Quenched free energy of a disordered three-leg Ising ladder

Ising spins ± sit on an infinite three-leg ladder. A step adds a row of three, with weight x for each equal pair along a leg, u if its first two spins are equal and v if its last two are. Steps are independently of type A with (u, v) = (3, 1), B with (u, v) = (1, 3) or C with (u, v) = (1, 1), equally likely, and x = 4 throughout. Bound γ = lim ⟨ln Z⟩/N = −βf per step.

Bounds are rounded outwards (lower ones down, upper ones up), as are the least and greatest ratios below. Gaps come from the printed numbers.

The state is the last row up to reversal of all spins, +++, ++−, +−− or +−+. From the old state (row) to the new (column), the transfer matrices are A = [195 60 20 20; 60 195 20 20; 60 60 65 20; 60 60 20 65], B = [195 20 60 20; 60 65 60 20; 60 20 195 20; 60 20 60 65] and C = [65 20 20 20; 20 65 20 20; 20 20 65 20; 20 20 20 65].

By Jensen, averaging Z itself bounds γ from above: (1/3)A + (1/3)B + (1/3)C = [455 100 100 60; 140 325 100 60; 140 100 325 60; 140 100 100 195]/3 has top eigenvalue 217.3162, so γ ≤ 5.3814. Multiplying each type's matrix by some c > 0 only adds ⟨ln c⟩ to γ, but can improve this annealed bound (Morita). Annealing shifts the types' frequencies to 0.408, 0.408 and 0.184, and c = (3, 3, 7) counters that. It gives [1625 380 380 260; 500 1235 380 260; 500 380 1235 260; 500 380 380 845]/3, with eigenvalue 813.2760, and subtracting (1/3) ln 3 + (1/3) ln 3 + (1/3) ln 7 leaves γ ≤ 5.3201. Such weights on runs of 2 and 3 steps give 5.319133 and 5.319095. From below, ln Z is convex in the entries' logarithms, so each entry may be replaced by its geometric mean: [135.2054 28.84499 28.84499 20; 41.60168 93.74622 28.84499 20; 41.60168 28.84499 93.74622 20; 41.60168 28.84499 28.84499 65] has eigenvalue 193.4689, and γ ≥ 5.2651.

End the product of matrices with the column e = (1, 1, 1, 1), which doesn't change γ. A step M after the k steps W multiplies Z by a weighted mean of the ratios of WMe's components to We's, whatever came earlier. So the mean logarithms of the least and greatest ratio bound γ.
k = 0: Ae = (295, 295, 205, 205): 205 to 295; Be = (295, 205, 295, 205): 205 to 295; Ce = (125, 125, 125, 125): 125. So (2/3) ln 205 + (1/3) ln 125 ≤ γ ≤ (2/3) ln 295 + (1/3) ln 125, or 5.158 ≤ γ ≤ 5.401.
k = 1: AAe = (83425, 83425, 52825, 52825): 257.682 to 282.797; ABe = (79825, 67675, 53275, 49225): 229.406 to 270.594; ACe = (36875, 36875, 25625, 25625): 125; BAe = (79825, 53275, 67675, 49225): 229.406 to 270.594; BBe = (83425, 52825, 83425, 52825): 257.682 to 282.797; BCe = (36875, 25625, 36875, 25625): 125; CAe = (33275, 33275, 29225, 29225): 1169/5 to 1331/5; CBe = (33275, 29225, 33275, 29225): 1169/5 to 1331/5; CCe = (15625, 15625, 15625, 15625): 125. The unrounded ratios give 5.263 ≤ γ ≤ 5.350.

Gaps are relative to the plain annealed bound's excess over the last row's midpoint, 0.0623.
k | sequences | γ ≥ | γ ≤ | gap | time
1 | 9 | 5.263 | 5.350 | 140% | <0.01 s
2 | 27 | 5.298 | 5.331 | 53% | <0.01 s
3 | 81 | 5.311 | 5.324 | 21% | <0.01 s
4 | 243 | 5.3163 | 5.3210 | 7.5% | <0.01 s
5 | 729 | 5.3180 | 5.3199 | 3.0% | <0.01 s
6 | 2,187 | 5.31868 | 5.31940 | 1.2% | 0.01 s
7 | 6,561 | 5.31893 | 5.31922 | 0.47% | 0.05 s
8 | 19,683 | 5.31902 | 5.31915 | 0.21% | 0.1 s
10 | 177,147 | 5.319079 | 5.319099 | 0.032% | 1 s

The periodic chain ABC grows at 5.2989 per step, below γ. Long pure stretches, with eigenvalues 170 + 5√481, 170 + 5√481 and 125, give 5.3652, above γ.